Casimir bounds for a Heisenberg magnet on the infinite dice lattice

Site i has spin sᵢ and spin vector Sᵢ (ħ = 1), for which its name also stands. Letters name the sites of a cell, subscripts give the cell's coordinates, and H is the sum of h over all translations. Enclose the ground-state energy per cell, e₀, for
  (a) h = 4a₀₀·b₀₀ + 4a₁₀·b₀₀ + 4a₀₁·b₀₀ + a₁₀·c₀₀ + a₀₁·c₀₀ + a₁₁·c₀₀, with all spins 3/2
  (b) h = 2a₀₀·b₀₀ + 2a₁₀·b₀₀ + 2a₀₁·b₀₀ + a₁₀·c₀₀ + a₀₁·c₀₀ + a₁₁·c₀₀, with spin 1/2 on site a; 3/2 on sites b and c
  (c) h = 5a₀₀·b₀₀ + 5a₁₀·b₀₀ + 5a₀₁·b₀₀ + 4a₁₀·c₀₀ + 4a₀₁·c₀₀ + 4a₁₁·c₀₀, with spin 1/2 on site a; 1 on sites b and c

Bounds are rounded outwards (lower ones down, upper ones up). Percentages come from the rounded numbers as printed.

(a) Giving each term its own lowest eigenvalue, e₀ ≥ −225/4. Larger blocks can do better, and the addition of angular momenta solves some of them. Translates of a term count as the same term.

If the spins of two groups of sites add up to p ≥ q, the scalar product of their spin vectors is at least −q(p + 1). Allowing stars (a site with some of its neighbours), write h as the sum of the left sides in
  3a₁₁·(b₁₀ + b₀₁ + b₁₁) ≥ −3·(3/2)·(11/2) = −99/4
  a₁₁·(c₀₀ + b₁₀ + c₁₀ + b₀₁ + c₀₁ + b₁₁) ≥ −(3/2)·10 = −15
The shared terms add up: 3 + 1 = 4 for a₀₁·b₀₀, a₁₀·b₀₀, a₀₀·b₀₀. So e₀ ≥ −159/4 = −39.75. Allowing bipartite blocks (two groups with every bond between them) gains nothing.

For an upper bound, take the state, repeated in every cell, with
  a₀₀ᶻ = −3/2, b₀₀ᶻ = c₀₀ᶻ = 3/2
A bond between separate factors of the state gives ⟨Sᵢᶻ⟩⟨Sⱼᶻ⟩. This gives ⟨h⟩ = 4·(−3/2)·(3/2) + 4·(3/2)·(−3/2) + 4·(3/2)·(−3/2) + (3/2)·(−3/2) + (3/2)·(−3/2) + (3/2)·(−3/2) = −135/4 = −33.75.

Hence −39.75 ≤ e₀ ≤ −33.75, a gap of 18% of the trial energy's depth below the spectrum's mean (at 0).

(b) Term by term, e₀ ≥ −45/4.

Allowing stars, write h as the sum of the left sides in
  a₁₁·(b₁₀ + b₀₁ + b₁₁) ≥ −(1/2)·(11/2) = −11/4
  a₁₁·(c₀₀ + b₁₀ + c₁₀ + b₀₁ + c₀₁ + b₁₁) ≥ −(1/2)·10 = −5
Here 1 + 1 = 2 for a₀₁·b₀₀, a₁₀·b₀₀, a₀₀·b₀₀. So e₀ ≥ −31/4 = −7.75. Allowing bipartite blocks gains nothing.

For an upper bound, take the state, repeated under the translations (x, y) with x + y even, with
  c₁₁ + b₁₂ + c₁₂ + b₂₂ (spin 6) and a₂₂ coupled to spin 11/2 up, with scalar product −7/2 and ⟨c₁₁ᶻ⟩ = ⟨b₁₂ᶻ⟩ = ⟨c₁₂ᶻ⟩ = ⟨b₂₂ᶻ⟩ = 77/52, ⟨a₂₂ᶻ⟩ = −11/26
  a₁₀ᶻ = −1/2
In a group of sites at its largest spin p, Sᵢ acts as sᵢ/p times the group's spin, and an inner bond gives sᵢsⱼ. The moments follow from a rule: if spins p and q are coupled to total spin S with Sᶻ = S, the first has the mean z component [S(S+1) + p(p+1) − q(q+1)]/(2S + 2). Two cells give e₀ ≤ [2·(−7/8) + 2·(77/52)·(−1/2) + 2·(77/52)·(−1/2) + (77/52)·(−1/2) + (77/52)·(−1/2) − 7/8 + 2·(−1/2)·(77/52) + 2·(−7/8) + 2·(77/52)·(−11/26) − 7/8 + (77/52)·(−11/26) + (77/52)·(−1/2)]/2 = −2331/338 ≤ −6.8964.

Hence −7.75 ≤ e₀ ≤ −6.8964, a gap of 12% of the trial energy's depth below the spectrum's mean (at 0).

(c) Term by term, e₀ ≥ −27.

Allowing stars, write h as the sum of the left sides in
  a₁₁·(b₁₀ + b₀₁ + b₁₁) ≥ −(1/2)·4 = −2
  4a₁₁·(c₀₀ + b₁₀ + c₁₀ + b₀₁ + c₀₁ + b₁₁) ≥ −4·(1/2)·7 = −14
Here 1 + 4 = 5 for a₀₁·b₀₀, a₁₀·b₀₀, a₀₀·b₀₀. So e₀ ≥ −16. Allowing bipartite blocks gains nothing.

For an upper bound, take the state, repeated in every cell, with
  a₀₀ᶻ = −1/2, b₀₀ᶻ = c₀₀ᶻ = 1
This gives ⟨h⟩ = 5·(−1/2) + 5·(−1/2) + 5·(−1/2) + 4·(−1/2) + 4·(−1/2) + 4·(−1/2) = −27/2 = −13.5.

Hence −16 ≤ e₀ ≤ −13.5, a gap of 19% of the trial energy's depth below the spectrum's mean (at 0).